Ising model on the triangular bilayer, with J₁, J₁′, J₃, J₄ and J₄′

The infinite triangular bilayer consists of the integer points (x, y, z) with z = 0 or 1, with metric R² = x² + xy + y² + z². Each site has a spin σ = ±1, and H = Σ J σᵢσⱼ, counting each pair once, with couplings labelled by symmetry class.

class | R² | example | pairs per site
1 | 1 | (0,0,0) to (1,0,0), Δz = 0 | 3
1′ | 1 | (0,0,0) to (0,0,1), Δz = ±1 | 1/2
3 | 3 | (0,0,0) to (1,1,0) | 3
4 | 4 | (0,0,0) to (2,0,0), Δz = 0 | 3
4′ | 4 | (0,0,0) to (1,1,1), Δz = ±1 | 3

Bound the ground-state energy per site, E₀, for (J₁, J₁′, J₃, J₄, J₄′) = (3, 2, −1, 1, −1), (20, 9, 13, 7, −2), (4, −2, 1, 2, 1), (5, 2, 1, 1, −1) and (3, 1, 3, 1, 3).

With spatial averages C = ⟨σᵢσⱼ⟩, the energy per site is E = 3J₁C₁ + (1/2)J₁′C₁′ + 3J₃C₃ + 3J₄C₄ + 3J₄′C₄′. An inequality that holds in every state of a small cluster can be averaged over all the cluster's symmetry images. That makes it a linear constraint on these moments in any configuration, periodic or not. Below, a, b, c, … are the values on a cluster's sites, in order, and brackets give the classes of their pairs. Each step adds a constraint that the last optimum violates, and minimizes E again. The steps were picked from a wider search, with the final certificate known.

For (3, 2, −1, 1, −1), E = 9C₁ + C₁′ − 3C₃ + 3C₄ − 3C₄′. Term by term, E ≥ −19 at the moments (C₁, C₁′, C₃, C₄, C₄′) = (−1, −1, 1, −1, 1).
On the equilateral triangle a (0,0,0), b (1,0,0), c (0,1,0) [all pairs in class 1], ⟨(a+b+c)²⟩ = 3 + 6C₁ ≥ 1, as the sum is odd, so L₁ = 1 + 3C₁ ≥ 0. It was −2 at the last optimum; now linear programming gives E ≥ −13 at (−1/3, −1, 1, −1, 1).
On the right triangle a (0,0,0), b (2,0,0), c (0,1,0) [ac in class 1; bc in 3; ab in 4], (a+b−c)² ≥ 1 gives L₂ = 1 − C₁ − C₃ + C₄ ≥ 0. It was −2/3; now E ≥ −11 at (−1/3, −1, 1, −1/3, 1).
On (0,0,0), (1,1,0), (0,0,1) [ac in 1′; ab in 3; bc in 4′], (a−b+c)² ≥ 1 gives L₃ = 1 + C₁′ − C₃ − C₄′ ≥ 0. It was −2; now E ≥ −29/3 at (−1/3, 1/3, 1/3, −1, 1).
On (0,1,0), (1,2,0), (2,0,1) [ab in 3; ac, bc in 4′], (a+b−c)² ≥ 1 gives L₄ = 1 + C₃ − 2C₄′ ≥ 0. It was −2/3; now E ≥ −9 at (−1/3, 0, 1/3, −1, 2/3).
The certificate is E + 9 = 4L₁ + 3L₂ + L₃ + L₄, in which no term is negative. From above, a search of periodic cells suggests σ = −1 only where x − y ≡ 0 mod 3 (6-site cell). Per cell 12 of 18, 0 of 3, 0 of 18, 12 of 18 and 0 of 18 pairs are antiparallel, and the moments are (−1/3, 1, 1, −1/3, 1), so E₀ = −9.
Relative to the ordering energy (a uniformly random configuration’s energy minus this one’s), 9, the gap went 111%, 44%, 22%, 7.4%, 0, and dropping one constraint reopens it to 89% (L₁), 22% (L₂), 22% (L₃) or 7.4% (L₄). The simpler choice of σ = −1 only where y + z ≡ 0 mod 2 (4-site cell) has moments (−1/3, −1, −1/3, 1, 1/3), so the certificate's nonzero term is L₂ = 8/3, and it lies 3·(8/3) = 8 above the lower bound.

For (20, 9, 13, 7, −2), E = 60C₁ + (9/2)C₁′ + 39C₃ + 21C₄ − 6C₄′. With L₁ to L₄, E ≥ −169/2 at (−1/3, −1, −1, −1, 0).
On (2,0,0), (0,1,0), (1,2,0) [all pairs in class 3], (a+b+c)² ≥ 1 gives L₅ = 1 + 3C₃ ≥ 0. It was −2; now E ≥ −121/2 at (−1/3, −1, −1/3, −1, 1/3).
On (0,0,0), (2,0,0), (0,2,0) [all pairs in class 4], (a+b+c)² ≥ 1 gives L₆ = 1 + 3C₄ ≥ 0. It was −2; now E ≥ −93/2 at (−1/3, −1, −1/3, −1/3, 1/3).
On the centred hexagon a (1,0,0), b (2,0,0), c (0,1,0), d (1,1,0), e (2,1,0), f (0,2,0), g (1,2,0) [ab, ac, ad, bd, be, cd, cf, de, df, dg, eg, fg in 1; ae, af, bc, bg, cg, ef in 3; ag, bf, ce in 4], ⟨(a+b+c+d+e+f+g)²⟩ = 7 + 24C₁ + 12C₃ + 6C₄ ≥ 1, so L₇ = 1 + 4C₁ + 2C₃ + C₄ ≥ 0. It was −4/3; now E ≥ −53/2 at (0, −1, −1/3, −1/3, 1/3).
The certificate is E + 53/2 = 3L₄ + 2L₅ + 2L₆ + 15L₇ + (9/2)(1 + C₁′). Take σ = −1 only where 2x − y + 4z ≡ 0, 1, 3, 6 mod 8 (16-site cell). Per cell 24 of 48, 8 of 8, 32 of 48, 32 of 48 and 16 of 48 pairs are antiparallel, which matches the optimum, so E₀ = −53/2.
Relative to the ordering energy, 53/2, the gap went 219%, 128%, 75%, 0, and dropping one constraint reopens it to 3.8% (L₄), 15% (L₅), 15% (L₆) or 75% (L₇). For general couplings the multipliers are −3J₄′/2 on L₄, (2J₃ + J₄′ − J₁)/2 on L₅, (4J₄ − J₁)/4 on L₆, 3J₁/4 on L₇ and J₁′/2 on (1 + C₁′). Varying J₄ alone, the proof holds for J₄ ≥ 5. Below 5 the structure is beaten by σ = −1 only where y + z ≡ 0 mod 2 (4-site cell), with moments (−1/3, −1, −1/3, 1, 1/3).

For (4, −2, 1, 2, 1), E = 12C₁ − C₁′ + 3C₃ + 6C₄ + 3C₄′. With L₁ to L₇, E ≥ −9 at (−1/3, 1, 1/3, −1/3, −1).
On the sites of L₄, (a+b+c)² ≥ 1 gives L₈ = 1 + C₃ + 2C₄′ ≥ 0. It was −2/3; now E ≥ −8 at (−1/3, 1, 1/3, −1/3, −2/3).
On the sites of L₃, (b+c−a)² ≥ 1 gives L₉ = 1 − C₁′ − C₃ + C₄′ ≥ 0. It was −1; now E ≥ −7 at (−1/3, 0, 1/3, −1/3, −2/3).
On a (1,−1,0), b (2,−1,0), c (0,0,0), d (1,0,0), e (2,0,0), f (0,1,0), g (1,1,0), k (2,1,0), l (0,2,0), m (1,0,1), add these lines, whose means follow the arrows:
  6(gk + gl) + 5(eg + fg) + 4(ad + bd + cd + de + df + dg) + 3(ek + fl) + 2(ab + ac + be + cf) → 60C₁
  −4dm → −4C₁′
  6kl + 2(ae + af + bc + bg + cg + ef) → 18C₃
  3(el + fk) + 2(ag + bf + ce) → 12C₄
  6(km + lm) → 12C₄′
  4gm + em + fm − 2(am + bm + cm) → 0, in a further class 2, with R² = 2
Over 2¹⁰ states the least sum is −22, so L₁₀ = 11 + 30C₁ − 2C₁′ + 9C₃ + 6C₄ + 6C₄′ ≥ 0. It was −2; now E ≥ −19/3 at (−1/3, −1/3, 5/9, −1/3, −7/9).
The certificate is E + 19/3 = (2/3)L₁ + (4/3)L₆ + (1/3)L₈ + (1/3)L₉ + (1/3)L₁₀. Take σ = −1 only at (0,0,0), (2,0,0), (0,1,0), (0,0,1), (1,0,1), (0,2,1), with periods (1,1,0), (3,−3,0) (12-site cell). Per cell 24 of 36, 4 of 6, 8 of 36, 24 of 36 and 32 of 36 pairs are antiparallel, which matches the optimum, so E₀ = −19/3.
Relative to the ordering energy, 19/3, the gap went 42%, 26%, 11%, 0, and dropping one constraint reopens it to 4.2% (L₁), 31% (L₆), 1.9% (L₈), 11% (L₉) or 11% (L₁₀). For general couplings the multipliers are (6J₁ + 5J₁′ − 20J₃ + 10J₄′)/6 on L₁, (J₁′ − 4J₃ + 6J₄ + 2J₄′)/6 on L₆, (5J₁′ − 8J₃ + 22J₄′)/12 on L₈, (J₄′ − J₁′ − 2J₃)/3 on L₉ and (4J₃ − J₁′ − 2J₄′)/12 on L₁₀. Varying J₄ alone, the proof holds for J₄ ≥ 2/3. Below 2/3 the structure is beaten by σ = −1 only where y ≡ 0 mod 2 (4-site cell), with moments (−1/3, 1, −1/3, 1, −1/3).

For (5, 2, 1, 1, −1), E = 15C₁ + C₁′ + 3C₃ + 3C₄ − 3C₄′. With L₁ to L₁₀, E ≥ −7 at (−1/3, 0, 1/3, −1/3, 2/3).
On the sites of L₁₀, add:
  6(gk + gl) + 5(eg + fg) + 4(ad + bd + cd + de + df + dg) + 3(ek + fl) + 2(ab + ac + be + cf) → 60C₁
  4dm → 4C₁′
  6kl + 2(ae + af + bc + bg + cg + ef) → 18C₃
  3(el + fk) + 2(ag + bf + ce) → 12C₄
  −6(km + lm) → −12C₄′
  2(am + bm + cm) − (em + fm) − 4gm → 0, in class 2
Over 2¹⁰ states the least sum is −22, so L₁₁ = 11 + 30C₁ + 2C₁′ + 9C₃ + 6C₄ − 6C₄′ ≥ 0. It was −2; now E ≥ −19/3 at (−1/3, 1/3, 5/9, −1/3, 7/9).
The certificate is E + 19/3 = (5/3)L₁ + (1/3)L₃ + (1/3)L₄ + (1/3)L₆ + (1/3)L₁₁. Take σ = −1 only where x − y + 3z ≡ 0, 1, 4 mod 6 (12-site cell). Per cell 24 of 36, 2 of 6, 8 of 36, 24 of 36 and 4 of 36 pairs are antiparallel, which matches the optimum, so E₀ = −19/3.
Relative to the ordering energy, 19/3, the gap went 11%, 0, and dropping one constraint reopens it to 11% (L₁), 11% (L₃), 1.9% (L₄), 4.2% (L₆) or 11% (L₁₁). As C₃ = 5/9 − (10/9)L₁ − (2/9)L₃ − (2/9)L₄ − (2/9)L₆ + (1/9)L₁₁, any configuration within ε of E₀ has 5/9 − (2/3)ε ≤ C₃ ≤ 5/9 + (1/3)ε.

For (3, 1, 3, 1, 3), E = 9C₁ + (1/2)C₁′ + 9C₃ + 3C₄ + 9C₄′. With L₁ to L₁₁, E ≥ −15/2 at (−1/3, −1, 1/3, −1/3, −2/3).
On the sites of L₃, (a+b+c)² ≥ 1 gives L₁₂ = 1 + C₁′ + C₃ + C₄′ ≥ 0. It was −1/3; now E ≥ −117/16 at (−7/24, −5/8, 1/4, −1/3, −5/8).
On a cluster of 19 sites, optimized weights (not listed), checked on all 2¹⁹ states, give L₁₃ = 41 + 108C₁ + 6C₁′ + 69C₃ + 36C₄ + 30C₄′ ≥ 0. It was −31/4; now E ≥ −20/3 at (−1/3, −38/51, 25/51, −1/3, −38/51).
The certificate is E + 20/3 = (13/4)L₈ + (1/12)L₁₃. Take σ = −1 only where 2x − y ≡ 0, 1, 2, 3 mod 8 (16-site cell). Per cell 24 of 48, 0 of 8, 32 of 48, 32 of 48 and 32 of 48 pairs are antiparallel, and the moments are (0, 1, −1/3, −1/3, −1/3), so −20/3 ≤ E₀ ≤ −13/2. The gap, (1/12)·2 = 1/6, comes from L₁₃ = 2. The search did not close it.
Relative to the ordering energy, 13/2, the gap went 15%, 13%, 2.6%, and dropping one constraint widens it to 69% (L₈) or 13% (L₁₃). The simpler choice of σ = −1 only at (0,0,0), (2,0,0), (0,1,0), (0,0,1), (1,0,1), (0,2,1), with periods (1,1,0), (3,−3,0) (12-site cell) has moments (−1/3, −1/3, 5/9, −1/3, −7/9), so the certificate's nonzero term is L₁₃ = 6, and it lies (1/12)·6 = 1/2 above the lower bound.

The searches whose results were kept took 2 s.